Temple and Schur bounds for Fe₄ as a sulfide-bridged cubane

All 4 sites are Fe³⁺ (s = 5/2). H = Σ J Sᵢ·Sⱼ over 6 bonds (model values, cm⁻¹):
J = 330 on 1–3
J = 300 on 1–4, 2–3, 2–4, 3–4
J = 250 on 1–2
Bound E(S), the lowest energy of total spin S, and find the ground state's spin.

Bounds are rounded outwards (lower ones down, upper ones up), and the squared elements w and the terms of Schur's sum are rounded up. Errors and differences come from the printed numbers.

With S(…) summing spins, H is H₀ = 250 S₁·S₂ + 300 S(1,2)·S₄ + 300 S(1,2,4)·S₃ plus V = 30 S₁·S₃. If S(1,2) and S(1,2,4) have spins a and b, H₀ has Kambe's levels ε = −25 a(a+1) + 150 S(S+1) − 4812.5. Also 30 S₁·S₃ ≥ −30×(5/2)×(5/2 + 1) = −262.5.

By Weyl, a sector's nth level is at least its nth ε − 262.5; ρ is this bound for n = 2. Its first Kambe state has ⟨H⟩ = η ≥ E, where each bond of V adds J × projection factors × the dot product of the groups it joins. V's squared elements w to other states follow from 6j symbols, and only nonzero ones are listed. Temple gives E ≥ η − Σw/(ρ − η) if η < ρ. The Schur complement gives E ≥ L if L < ρ and Σ w/(ε − 262.5 − L) ≤ η − L.

S = 0, 6 multiplets: (a, b) = (5, 5/2) at ε = −5562.5, (4, 5/2) at −5312.5, (3, 5/2) at −5112.5, (2, 5/2) at −4962.5, …
  η = −5562.5 + 30×(6/7)×(−35/4) = −5787.5, and ρ = −5575.
  To (4, 5/2) at −5312.5: w = 30²×275/144 < 1719
  Temple: E ≥ −5787.5 − 1719/212.5 ≥ −5795.59.
  Schur: L = −5795.31 works, as 1719/220.31 ≤ 7.803 ≤ 7.81.

S = 1, 15 multiplets: (a, b) = (5, 5/2) at ε = −5262.5, (5, 7/2) at −5262.5, (4, 3/2) at −5012.5, (4, 5/2) at −5012.5, …
  η = −5262.5 + 30×(6/7)×(−31/4) = −76465/14, between −5461.786 and −5461.785. The lowest ε is degenerate, so Weyl's E ≥ −5525 stands.

Diagonalization certifies −5792.8635 ≤ E(0) ≤ −5792.8634. Errors from that upper end, relative to η − E ≈ −5787.5 + 5792.8634 = 5.3634, with Schur and Ritz keeping the lowest Kambe states exactly:
  Weyl: ≥ −5825 (599%)
  Temple: ≥ −5795.59 (51%)
  1 state: ≥ −5795.31 (46%), ≤ −5787.5 (100%)
  2 states: ≥ −5792.927 (1.2%), ≤ −5792.70 (3.0%)
  3 states: ≥ −5792.8649 (0.028%), ≤ −5792.8596 (0.071%)
Second-order perturbation theory, −5787.5 − 1719/250 ≈ −5794.38, is too low by 28% of η − E.

For other spins Weyl gives E(2) ≥ −4925 from (5, 5/2), E(3) ≥ −4025 from (5, 5/2), E(4) ≥ −2825 from (5, 5/2), and no less for the rest. So S = 0 is lowest, by between −5525 + 5792.8634 = 267.8634 and −5461.785 + 5792.8635 = 331.0785 cm⁻¹.